A Coulomb centre in an anisotropic trap

(a) A particle in three dimensions has H = p₁² + (1/4)p₂² + (9/4)p₃² − 2/r + x² + y²/4 + z², with ħ = 1 and momenta p₁, p₂, p₃ along x, y, z. Enclose its lowest energy E₀.
(b) As in (a), with H = p₁² + (4/9)p₂² + (9/4)p₃² − 2/r + x² + y²/4 + z².

Bounds are rounded outwards (lower ones down, upper ones up). Gaps and percentages come from the rounded numbers as printed.

(a) Split the coefficient of pᵢ² as sᵢ² + tᵢ². Expanding Σ‖(sᵢ∂ᵢ + κxᵢ/r)ψ‖² ≥ 0 gives Σsᵢ²pᵢ² ≥ (κ/r)Σsᵢ(1 − xᵢ²/r²) − κ², and the last sum is at least that of the two smallest sᵢ, so κ can be set to cancel the Coulomb term. The rest of each kinetic term goes to the trap, as t²p² + w²x² ≥ tw.

All of the kinetic energy: s = (1, 1/2, 3/2) needs κ = 2/(1/2 + 1) = 4/3, so E₀ ≥ −16/9 > −1.78.

One share for all axes: s = (12/13, 6/13, 18/13) leaves t = (5/13, 5/26, 15/26), and needs κ = 2/(6/13 + 12/13) = 13/9, so E₀ ≥ −169/81 + 5/13 + 5/52 + 15/26 = −4333/4212 > −1.03.

A share for each axis: s = (12/13, 12/25, 9/10) leaves t = (5/13, 7/50, 6/5), and needs κ = 2/(12/25 + 9/10) = 100/69, so E₀ ≥ −10000/4761 + 5/13 + 7/100 + 6/5 > −0.45.

A radial state sees the averages over the axes, (7/6)(−∇² + V) with V = 9r²/14 − 12/(7r); call the bracket's lowest level ε. Take ψ = (1 + 5r/3)φ with φ = e^(−2r), so that ψ′/φ = −10r/3 − 1/3. Averaging over the normalized φ², ⟨rⁿ⁺¹⟩/⟨rⁿ⟩ = (n + 3)/4, so ⟨1/r⟩ = 2, ⟨r⟩ = 3/4, ⟨r²⟩ = 3/4, ⟨r³⟩ = 15/16 and ⟨r⁴⟩ = 45/32. Then
  norm = ⟨25r²/9 + 10r/3 + 1⟩ = 25/12 + 5/2 + 1 = 67/12
  kinetic = ⟨100r²/9 + 20r/9 + 1/9⟩ = 25/3 + 5/3 + 1/9 = 91/9
  potential = ⟨25r⁴/14 + 15r³/7 + 9r²/14 − 100r/21 − 40/7 − 12/(7r)⟩ = 1125/448 + 225/112 + 27/56 − 25/7 − 40/7 − 24/7 = −3455/448
and ε ≤ (91/9 − 3455/448)/(67/12) = 9673/22512 < 0.43. Hence, from the unrounded value, E₀ ≤ (7/6)ε ≤ 9673/19296 < 0.51.

So −0.45 ≤ E₀ ≤ 0.51, a gap of 39% of the kinetic energy (2.46). Numerically (uncertified) E₀ ≈ 0.144. On the same scale the lower bounds −1.78, −1.03 and −0.45 miss it by 78%, 48% and 24%, and the upper by 15%.

(b) All of the kinetic energy: s = (1, 2/3, 3/2) needs κ = 2/(2/3 + 1) = 6/5, so E₀ ≥ −36/25 = −1.44.

One share for all axes: s = (4/5, 8/15, 6/5) leaves t = (3/5, 2/5, 9/10), and needs κ = 2/(8/15 + 4/5) = 3/2, so E₀ ≥ −9/4 + 3/5 + 1/5 + 9/10 = −11/20 = −0.55.

A share for each axis: s = (12/13, 16/25, 9/10) leaves t = (5/13, 14/75, 6/5), and needs κ = 2/(16/25 + 9/10) = 100/77, so E₀ ≥ −10000/5929 + 5/13 + 7/75 + 6/5 > −0.009.

A radial state sees the averages over the axes, (133/108)(−∇² + V) with V = 81r²/133 − 216/(133r); call the bracket's lowest level ε. Take ψ = (1 + 2r)φ with φ = e^(−2r), so that ψ′/φ = −4r. Averaging over the normalized φ², ⟨rⁿ⁺¹⟩/⟨rⁿ⟩ = (n + 3)/4, so ⟨1/r⟩ = 2, ⟨r⟩ = 3/4, ⟨r²⟩ = 3/4, ⟨r³⟩ = 15/16 and ⟨r⁴⟩ = 45/32. Then
  norm = ⟨4r² + 4r + 1⟩ = 3 + 3 + 1 = 7
  kinetic = ⟨16r²⟩ = 12
  potential = ⟨324r⁴/133 + 324r³/133 + 81r²/133 − 864r/133 − 864/133 − 216/(133r)⟩ = 3645/1064 + 1215/532 + 243/532 − 648/133 − 864/133 − 432/133 = −8991/1064
and ε ≤ (12 − 8991/1064)/7 = 3777/7448 < 0.51. Hence, from the unrounded value, E₀ ≤ (133/108)ε ≤ 1259/2016 < 0.63.

So −0.009 ≤ E₀ ≤ 0.63, a gap of 27% of the kinetic energy (2.39). Numerically (uncertified) E₀ ≈ 0.406. On the same scale the lower bounds −1.44, −0.55 and −0.009 miss it by 77%, 40% and 17%, and the upper by 9.4%.